Lower bounds from spin-reflection positivity for a 15-site piece of the square lattice in the attractive Hubbard model

The sites, with one orbital each, lie on a square grid:

 1   2
 3   4   5   6   7   8
     9  10  11  12  13
            14  15

The 20 nearest-neighbour bonds are 1–2, 3–4–5–6–7–8, 9–10–11–12–13, 14–15, 1–3, 2–4, 4–9, 5–10, 6–11, 7–12, 8–13, 11–14 and 12–15. The Hamiltonian is H = −t Σ hᵢⱼ + U Σ nᵢ↑nᵢ↓, where hᵢⱼ = Σσ (c†ᵢσ cⱼσ + h.c.) hops along a bond. Here t = 1 and U = −6, so energies are in units of t.

E(N) is the lowest energy of this finite lattice model with N electrons. We certify E(6) and its even neighbours.

Bounds are rounded outwards (lower ones down, upper ones up), unless marked ≈. Differences and percentages come from the printed numbers, and errors marked < are rounded up.

Every multiplet of 6 electrons has a state with three of each spin. Its amplitudes form a 455×455 matrix W, indexed by the up and down occupations a and b. H acts as L(W) = TW + WT + D∘W, where T is the one-body operator for three spinless fermions, ∘ multiplies entries and D(a, b) = −6a·b. So D is minus a Gram matrix.

Replacing a Hermitian W by |W| can't raise that term and changes no other, so some lowest state has W₀ ⪰ 0 (Lieb). If W ≻ 0 and L(W) ⪰ eW, then E(6) tr(W₀W) = tr(W₀L(W)) ≥ e tr(W₀W). This matrix form of Barta's bound needs only 455×455 factorizations for 207,025 amplitudes. The one-electron levels are ±2.947, ±2.387, ±1.674, ±1.383, ±0.889, ±0.338 and 0 (three times). W = 1 has L(W) = 2T − 18, so the lowest three give e ≈ 2×(−7.008) − 18 = −32.016. The best determinant found gives −21.68333 and a converged Lanczos vector −23.00884. Errors below are measured from the latter, as shares of the correlation energy between the two, 1.32551.

The matrix exp(−βT) is a number-projected BCS state, and multiplying its entries by exp(−gD), a Gutzwiller factor, keeps it positive. With tr W² = 1 and δ = 10⁻⁷ added to the diagonal, the largest e and the Rayleigh quotient bracket E(6) (a dash is below −100):

β | g = 0 | g = 0.05 | g = 0.1 | g = 0.2 | g = 0.3
0.15 | [−27.2, −21.0] | [−28.2, −20.5] | [−29.0, −19.9] | [−30.2, −19.1] | [−31.0, −18.6]
0.3 | [−27.8, −22.23] | [−25.5, −21.9] | [−26.7, −21.3] | [−28.6, −20.1] | [−30.0, −19.2]
0.4 | [−45, −22.28] | [−24.3, −22.34] | [−25.5, −21.9] | [−27.7, −20.6] | [−29.3, −19.5]
0.7 | [–, −21.2] | [−39, −22.37] | [−24.3, −22.67] | [−25.7, −21.7] | [−27.8, −20.4]
1.5 | [–, −19.1] | [−56, −20.9] | [−34, −22.13] | [−26.2, −22.48] | [−26.6, −21.2]
3 | [–, −18.3] | [−68, −20.0] | [−43, −21.4] | [−32.4, −22.32] | [−31.8, −21.4]

The best lower bound here, at β = 0.7 and g = 0.1, errs by 97%, and the best upper bound, at the same point, by 26%. Lanczos vectors grown from W = 1 needn't be positive, so δ is tuned for their lower bounds.

steps | least eigenvalue of W | δ | E(6) ≥ | error | E(6) ≤ | error
4 | −0.01 | 0.03 | −25.00 | 150% | −22.359 | 49%
8 | −0.009 | 0.1 | −26.18 | 239% | −22.869 | 11%
12 | −0.007 | 0.1 | −27.43 | 334% | −22.983 | 1.9%
16 | −0.001 | 0.01 | −26.12 | 235% | −23.0041 | 0.36%
24 | −4×10⁻⁵ | 3×10⁻⁴ | −24.52 | 114% | −23.00874 | 0.0075%
32 | 2×10⁻⁶ | 10⁻⁴ | −23.67 | 50% | −23.00883 | 0.00075%
48 | 5×10⁻⁶ | 3×10⁻⁶ | −23.0180 | 0.69% | −23.00884 | <0.0008%

After 122 Lanczos steps, W's eigenvalues begin 0.527, 0.343, 0.266, 0.212 and 0.206. With δ = 10⁻⁹ it proves −23.00885 ≤ E(6) ≤ −23.00884, in 1.3 s. Other sectors go the same way.

N | size of W | free electrons | E(N) ≥ | E(N) ≤ | E(N) − E(N − 2)
2 | 15 | −5.894 | −8.0814 | −8.0813 | –
4 | 105 | −10.668 | −15.8075 | −15.8074 | [−7.7262, −7.7260]
6 | 455 | −14.016 | −23.0089 | −23.0088 | [−7.2015, −7.2013]
8 | 1365 | −16.782 | −29.9098 | −29.9097 | [−6.9010, −6.9008]

So at N = 6 the next pair costs 0.3003 to 0.3007 more than the last, against 0.582 for free electrons.